Sobolev-type inequalities for a three-term power-law potential in three dimensions

(a) A particle in three dimensions has H = −∇² + V with V = r²/4 + 4r − 2/r (ħ²/2m = 1). E₀ is its lowest energy. Bound E₀ from below by integrals over the classically allowed region.
(b) As in (a), with V = 2r² + 4r − 2/r.

Bounds are rounded outwards (lower ones down, upper ones up), and integrals are rounded up. Gaps and percentages come from the rounded numbers as printed.

(a) The ground state has no node, so work among radial states. Here ∇²ψ = ψ″ + 2ψ′/r, with weight r².

On the line, a well −v binds with energy at most κ², where κ^(2p − 1) = Cₚ∫vᵖ, C₁ = 1/2, C₂ = 3/16 and C₃ = 5/36 (Keller's sharp form of Sobolev's inequality). In the variable ln r, H ≥ μ says that the well r²(μ − V) binds with κ ≤ 1/2. V increases, so for μ = V(R) it is enough that Cₚ∫r^(2p − 1)(μ − V)ᵖ dr over (0, R) is at most (1/2)^(2p − 1).

With r = Rs, μ − V = a(1 − s²) + b(1 − s) + k(1/s − 1), where a = R²/4, b = 4R and k = 2/R. Let Iₚ = ∫r^(2p − 1)(μ − V)ᵖ over (0, R).

I₁ = R²(a/4 + b/6 + k/2) = R⁴/16 + 2R³/3 + R. At R = 0.7, with each term rounded up, that is at most 0.0151 + 0.2287 + 0.7 = 0.9438, within the allowed 1, so E₀ ≥ (1/4)·0.7² + 4·0.7 − 2/0.7 = 183/2800 > 0.06.

I₂ = R⁴(a²/24 + 11ab/210 + ak/10 + b²/60 + bk/15 + k²/12) = R⁸/384 + 11R⁷/210 + 4R⁶/15 + R⁵/20 + 8R⁴/15 + R²/3. At R = 0.85, with each term rounded up, that is at most 0.0008 + 0.0168 + 0.1006 + 0.0222 + 0.2785 + 0.2409 = 0.6598, within the allowed 2/3, so E₀ ≥ (1/4)·0.85² + 4·0.85 − 2/0.85 = 33393/27200 > 1.22.

I₃ = R⁶(a³/120 + 71a²b/4620 + 11a²k/420 + ab²/105 + abk/30 + 9ak²/280 + b³/504 + 3b²k/280 + 3bk²/140 + k³/60) = R¹²/7680 + 71R¹¹/18480 + 4R¹⁰/105 + 1313R⁹/10080 + R⁸/15 + 12R⁷/35 + 9R⁶/280 + 12R⁵/35 + 2R³/15. At R = 0.75, with each term rounded up, that is at most 0.0001 + 0.0002 + 0.0022 + 0.0098 + 0.0067 + 0.0458 + 0.0058 + 0.0814 + 0.0563 = 0.2083, within the allowed 9/40, so E₀ ≥ (1/4)·0.75² + 4·0.75 − 2/0.75 = 91/192 > 0.47.

Upper bound. The mean energy of any trial state is at least E₀. The state ψ = e^(−a²r²/2) has ⟨rⁿ⁺²⟩/⟨rⁿ⟩ = (n + 3)/(2a²) and ⟨r⟩ = 2/(√π·a), and kinetic energy 3a²/2. So ⟨H⟩ = 3a²/2 + 3/(8a²) + 8/(√π·a) − 4a/√π, which has a minimum near a = 1.50, and a = 3/2 gives E₀ ≤ 27/8 + 1/6 + 16/(3√π) − 6/√π = 85/24 − 2/(3√π) < 3.17.

A more flexible state does better. Take ψ = (1 + 3r)φ with φ = e^(−3r), so that ψ′/φ = −9r. Averaging over the normalized φ², ⟨rⁿ⁺¹⟩/⟨rⁿ⟩ = (n + 3)/6, so ⟨1/r⟩ = 3, ⟨r⟩ = 1/2, ⟨r²⟩ = 1/3, ⟨r³⟩ = 5/18 and ⟨r⁴⟩ = 5/18. Then
  norm = ⟨9r² + 6r + 1⟩ = 3 + 3 + 1 = 7
  kinetic = ⟨81r²⟩ = 27
  potential = ⟨9r⁴/4 + 75r³/2 + 97r²/4 − 14r − 12 − 2/r⟩ = 5/8 + 125/12 + 97/12 − 7 − 12 − 6 = −47/8
and E₀ ≤ (27 − 47/8)/7 = 169/56 < 3.02.

So 1.22 ≤ E₀ ≤ 3.02, a gap of 51% of the kinetic energy (3.50). Numerically (uncertified) E₀ ≈ 2.983. On the same scale the lower bounds 0.06, 1.22 and 0.47 miss it by 84%, 50% and 72%, and the upper bounds 3.17 and 3.02 by 5.3% and 1.1%.

(b) With r = Rs, μ − V = a(1 − s²) + b(1 − s) + k(1/s − 1), where a = 2R², b = 4R and k = 2/R.

I₁ = R²(a/4 + b/6 + k/2) = R⁴/2 + 2R³/3 + R. At R = 0.65, with each term rounded up, that is at most 0.0893 + 0.1831 + 0.65 = 0.9224, within the allowed 1, so E₀ ≥ 2·0.65² + 4·0.65 − 2/0.65 = 957/2600 > 0.36.

I₂ = R⁴(a²/24 + 11ab/210 + ak/10 + b²/60 + bk/15 + k²/12) = R⁸/6 + 44R⁷/105 + 4R⁶/15 + 2R⁵/5 + 8R⁴/15 + R²/3. At R = 0.77, with each term rounded up, that is at most 0.0206 + 0.0673 + 0.0556 + 0.1083 + 0.1875 + 0.1977 = 0.637, within the allowed 2/3, so E₀ ≥ 2·0.77² + 4·0.77 − 2/0.77 > 1.66.

I₃ = R⁶(a³/120 + 71a²b/4620 + 11a²k/420 + ab²/105 + abk/30 + 9ak²/280 + b³/504 + 3b²k/280 + 3bk²/140 + k³/60) = R¹²/15 + 284R¹¹/1155 + 32R¹⁰/105 + 106R⁹/315 + 8R⁸/15 + 12R⁷/35 + 9R⁶/35 + 12R⁵/35 + 2R³/15. At R = 0.7, with each term rounded up, that is at most 0.001 + 0.0049 + 0.0087 + 0.0136 + 0.0308 + 0.0283 + 0.0303 + 0.0577 + 0.0458 = 0.2211, within the allowed 9/40, so E₀ ≥ 2·0.7² + 4·0.7 − 2/0.7 = 323/350 > 0.92.

Upper bound. The state ψ = e^(−a²r²/2) has ⟨rⁿ⁺²⟩/⟨rⁿ⟩ = (n + 3)/(2a²) and ⟨r⟩ = 2/(√π·a), and kinetic energy 3a²/2. So ⟨H⟩ = 3a²/2 + 3/a² + 8/(√π·a) − 4a/√π, which has a minimum near a = 1.69, and a = 5/3 gives E₀ ≤ 25/6 + 27/25 + 24/(5√π) − 20/(3√π) < 4.20.

A more flexible state does better. Take ψ = (1 + 4r)φ with φ = e^(−10r/3), so that ψ′/φ = 2/3 − 40r/3. Averaging over the normalized φ², ⟨rⁿ⁺¹⟩/⟨rⁿ⟩ = 3(n + 3)/20, so ⟨1/r⟩ = 10/3, ⟨r⟩ = 9/20, ⟨r²⟩ = 27/100, ⟨r³⟩ = 81/400 and ⟨r⁴⟩ = 729/4000. Then
  norm = ⟨16r² + 8r + 1⟩ = 108/25 + 18/5 + 1 = 223/25
  kinetic = ⟨1600r²/9 − 160r/9 + 4/9⟩ = 48 − 8 + 4/9 = 364/9
  potential = ⟨32r⁴ + 80r³ + 34r² − 28r − 16 − 2/r⟩ = 729/125 + 81/5 + 459/50 − 63/5 − 16 − 20/3 = −3041/750
and E₀ ≤ (364/9 − 3041/750)/(223/25) = 81877/20070 < 4.08.

So 1.66 ≤ E₀ ≤ 4.08, a gap of 55% of the kinetic energy (4.43). Numerically (uncertified) E₀ ≈ 4.030. On the same scale the lower bounds 0.36, 1.66 and 0.92 miss it by 83%, 53% and 70%, and the upper bounds 4.20 and 4.08 by 3.8% and 1.1%.